Periodic minorants for the fluxonium potential 4φ² − 10 cos φ + 5 cos 2φ

A Josephson junction shunted by an inductor, at zero flux, has H = 4n² + V in units of its charging energy, with V = 4φ² − 10 cos φ + 5 cos 2φ. Here n = −i d/dφ, and φ runs over the whole line. Bound the two lowest levels, E₀ and E₁.

Bounds, including those on π² and E₁ − E₀, are rounded outwards (lower ones down, upper ones up). Gaps come from the printed numbers.

Replacing the cosines by −15 leaves an oscillator of frequency 8, so E₀ ≥ −11.00 and E₁ ≥ −3.00. To do better, take a whole number M, put z = cos(φ/M), and keep the first J of the positive terms in φ² = M²[2(1 − z) + (1/3)(1 − z)² + (4/45)(1 − z)³ + …], for |φ| ≤ πM. Neumann cuts at ±πM only lower the levels, so in each parity the lesser of the inner level and the least V outside is a lower bound. With M = 1, V > 24.2 outside, as π² > 9.8, and J = 1 gives V ≥ 10z² − 18z + 3 inside. The inner problem's lowest even and odd states ψ have the sign of a factor G, so μₜ = ∫zᵗGψ dφ are moments of a positive measure (Handy and Bessis). Write (H − E)Gh(z) = GR, with primes for d/dz. Then ∫GRψ dφ = 0 is their recursion.
For E₀, with G = 1 and μ₀ = 1:
  R = (4z² − 4)h″ + 4zh′ + (10z² − 18z + 3 − E)h
  10μₜ₊₂ − 18μₜ₊₁ + [(4t² + 3) − E]μₜ − 4t(t − 1)μₜ₋₂ = 0
  μ₂ = −0.3 + 0.1E + 1.8μ₁
  μ₃ = −0.54 + 0.18E + 2.54μ₁ + 0.1Eμ₁
  μ₄ = 0.398 + 0.104E + 0.01E² + 1.152μ₁ + 0.36Eμ₁
At E = −2.23,
  h = −z⁴ − 1.2z³ + 6.02z² + 15.05z + 9.27
  h′ = −4z³ − 3.6z² + 12.04z + 15.05
  h″ = −12z² − 7.2z + 12.04
  R = −10z⁶ + 6z⁵ + 12.57z⁴ − 7.336z³ − 2.3954z² + 0.8515z + 0.3221
R is positive for −1 < z < 1. As h > 0 too, the local energy E + R/h exceeds E, and E₀ > −2.23 (Barta).
For E₁, with G = sin(φ/2) and μ₀ = 1:
  R = (4z² − 4)h″ + (8z + 4)h′ + (10z² − 18z + 4 − E)h
  10μₜ₊₂ − 18μₜ₊₁ + [4(t² + t + 1) − E]μₜ + 4tμₜ₋₁ − 4t(t − 1)μₜ₋₂ = 0
  μ₂ = −0.4 + 0.1E + 1.8μ₁
  μ₃ = −1.12 + 0.18E + 2.04μ₁ + 0.1Eμ₁
  μ₄ = −0.096 + 0.004E + 0.01E² − 2.168μ₁ + 0.36Eμ₁
At E = 5.04,
  h = −z⁴ − 0.9z³ + 8z² + 19.3z + 12.14
  h′ = −4z³ − 2.7z² + 16z + 19.3
  h″ = −12z² − 5.4z + 16
  R = −10z⁶ + 9z⁵ + 17.24z⁴ − 9.264z³ − 5.12z² + 1.408z + 0.5744
R is positive for −1 < z < 1, with minimum 0.012 at z ≈ 0.552. Also h > 0, so E₁ > 5.04.

The table has the best bounds found for other M and J too, each with an exactly checked h. Diagonalization guides the choice of M, E and the highest moment, and the times leave out the lower orders run first. The gap is from E₀'s lower bound to its best upper bound, which is given below, relative to E₁ − E₀ ≈ 7.95.

M | J | highest moment in either parity | E₀ ≥ | E₁ ≥ | gap | seconds
1 | 1 | 8 | −2.22 | 5.08 | 0.029 | 0.2
1 | 2 | 8 | −2.042 | 5.70 | 0.0069 | 0.1
2 | 1 | 16 | −2.045 | 5.74 | 0.0073 | 0.3
2 | 3 | 20 | −1.98752 | 5.9629 | 5.3×10⁻⁵ | 0.4
3 | 4 | 32 | −1.9871026 | 5.965338 | 3.5×10⁻⁷ | 1
4 | 8 | 40 | −1.98710051 | 5.965357169 | 8.9×10⁻⁸ | 3

For M = 2 and J = 3 the potential is (1800z⁴ − 64z³ − 2268z² − 2112z + 2419)/45. Moments up to z⁴, z⁸, z¹², z¹⁶ and z²⁰ give E₀ ≥ −5.2, −2.51, −1.9948, −1.98758 and −1.98752.

From above, a Gaussian of variance v, and φ times it, have the energies
  1/v + 4v − 10 exp(−0.5v) + 5 exp(−2v)
  3/v + 12v − 10(1 − v) exp(−0.5v) + 5(1 − 4v) exp(−2v)

oscillator states of each parity | v | E₀ ≤ | E₁ ≤
1 | 0.5 | −1.948 | 6.27
4 | 0.3 | −1.987031 | 5.96559
12 | 0.3 | −1.98709980 | 5.965357207
45 | 0.2 | −1.98709980 | 5.965357208

So the best bounds put the transition energy E₁ − E₀ in [7.952456969, 7.952457717].